The saturation field of a Heisenberg magnet on an infinite decorated chain of three sites per cell

Site i has spin sᵢ and spin vector Sᵢ (ħ = 1). H is the sum of h over all shifts of the site numbers by multiples of 3. When −BΣᵢ Sᵢᶻ is added, the fully polarized state is a ground state exactly when B ≥ B*. Enclose B* for
  (a) h = S₁·S₂ + S₁·S₃ + S₁·S₄ + S₂·S₄ + S₂·S₆, with spin 1 on site 1; 1/2 on sites 2 and 3
  (b) h = 2S₁·S₂ + 4S₁·S₃ + S₁·S₄ + 4S₂·S₄ + 4S₂·S₆, with spin 3/2 on sites 1 and 2; 1/2 on site 3
  (c) h = S₁·S₂ + S₁·S₃ + S₁·S₄ + 2S₂·S₄ + S₂·S₆, with spin 1/2 on sites 1 and 2; 3/2 on site 3
  (d) h = S₁·S₂ + S₁·S₃ + S₁·S₄ + S₂·S₄ + S₂·S₆, with all spins 3/2

Bounds are rounded outwards (lower ones down, upper ones up). Percentages come from the rounded numbers as printed.

(a) Put nᵢ = sᵢ − Sᵢᶻ ≥ 0 and let J be the couplings. Counted from the polarized state, the energy is Σ Jnᵢnⱼ + Σ (B − Σⱼ Jsⱼ)nᵢ plus the transverse exchange. With |A|² = A†A, that exchange is the cross part of W/2, where
  W = (1/4)|S₁⁺ + 4S₃⁺|² + |S₂⁺ + S₆⁺|² + |S₁⁺ + S₂⁺ + S₄⁺|² + translates.
The rest of W is Σ κᵢSᵢ⁻Sᵢ⁺, and Sᵢ⁻Sᵢ⁺ = nᵢ(2sᵢ + 1 − nᵢ) ≤ 2sᵢnᵢ. Both W and Σ Jnᵢnⱼ are nonnegative and can be dropped. So no number of flips lowers the energy once B ≥ Σⱼ Jsⱼ + κᵢsᵢ at every site:
site | Σⱼ Jsⱼ | κᵢ | field
1 | 7/2 | 1/4 + 1 + 1 = 9/4 | 23/4
2 | 5/2 | 1 + 1 = 2 | 7/2
3 | 3/2 | 4 + 1 = 5 | 4
So B* ≤ 23/4.

One magnon, made by Σ uᵢSᵢ⁻, lowers the energy if B < Σ Jsᵢsⱼ(uᵢ − uⱼ)²/Σ sᵢuᵢ². With u = (4, 0, −1), changing sign from cell to cell,
  B* ≥ [4² + (1/2)·5² + 8² + (1/4)·1²]/[4² + (1/2)·1²] = 371/66 ≥ 5.6212.

Hence 5.6212 ≤ B* ≤ 5.75, a gap of 2.3% of the lower bound.

(b) Now
  W = |S₁⁺ + 2S₂⁺ + S₄⁺|² + 2|S₂⁺ + S₄⁺ + 2S₆⁺|² + translates.
It is enough that B reach these fields:
site | Σⱼ Jsⱼ | κᵢ | field
1 | 14 | 1 + 1 + 2 = 4 | 20
2 | 11 | 4 + 2 = 6 | 20
3 | 12 | 8 | 16
So B* ≤ 20.

With u = (1, −1, 0) in every cell,
  B* ≥ [(27/2)·2² + 6·1²]/[3·1²] = 20. The bounds meet, so B* = 20.

(c) Now
  W = (1/6)|S₁⁺ + 3S₃⁺|² + (1/24)|S₁⁺ + 4S₃⁺|² + (1/8)|4S₂⁺ + S₄⁺|² + |S₁⁺ + S₂⁺ + S₄⁺|² + (1/6)|3S₂⁺ + S₄⁺ + 2S₆⁺|² + translates.
It is enough that B reach these fields:
site | Σⱼ Jsⱼ | κᵢ | field
1 | 4 | 1/6 + 1/24 + 1/8 + 1 + 1 + 1/6 = 5/2 | 21/4
2 | 3 | 2 + 1 + 3/2 = 9/2 | 21/4
3 | 1 | 3/2 + 2/3 + 2/3 = 17/6 | 21/4
So B* ≤ 21/4.

With u = (8, 1, −1), changing sign from cell to cell,
  B* ≥ [(1/4)·7² + (5/4)·9² + (1/4)·16²]/[(1/2)·8² + 2·1²] = 355/68 ≥ 5.2205.

Hence 5.2205 ≤ B* ≤ 5.25, a gap of 0.57% of the lower bound.

(d) Now
  W = (1/4)|S₁⁺ + 4S₃⁺|² + |S₂⁺ + S₆⁺|² + |S₁⁺ + S₂⁺ + S₄⁺|² + translates.
It is enough that B reach these fields:
site | Σⱼ Jsⱼ | κᵢ | field
1 | 15/2 | 1/4 + 1 + 1 = 9/4 | 87/8
2 | 9/2 | 1 + 1 = 2 | 15/2
3 | 3 | 4 + 1 = 5 | 21/2
So B* ≤ 87/8.

With u = (5, 0, −1), changing sign from cell to cell,
  B* ≥ [(9/2)·5² + (9/4)·6² + (9/4)·10² + (9/4)·1²]/[(3/2)·5² + (3/2)·1²] = 561/52 ≥ 10.7884.

Hence 10.7884 ≤ B* ≤ 10.875, a gap of 0.80% of the lower bound.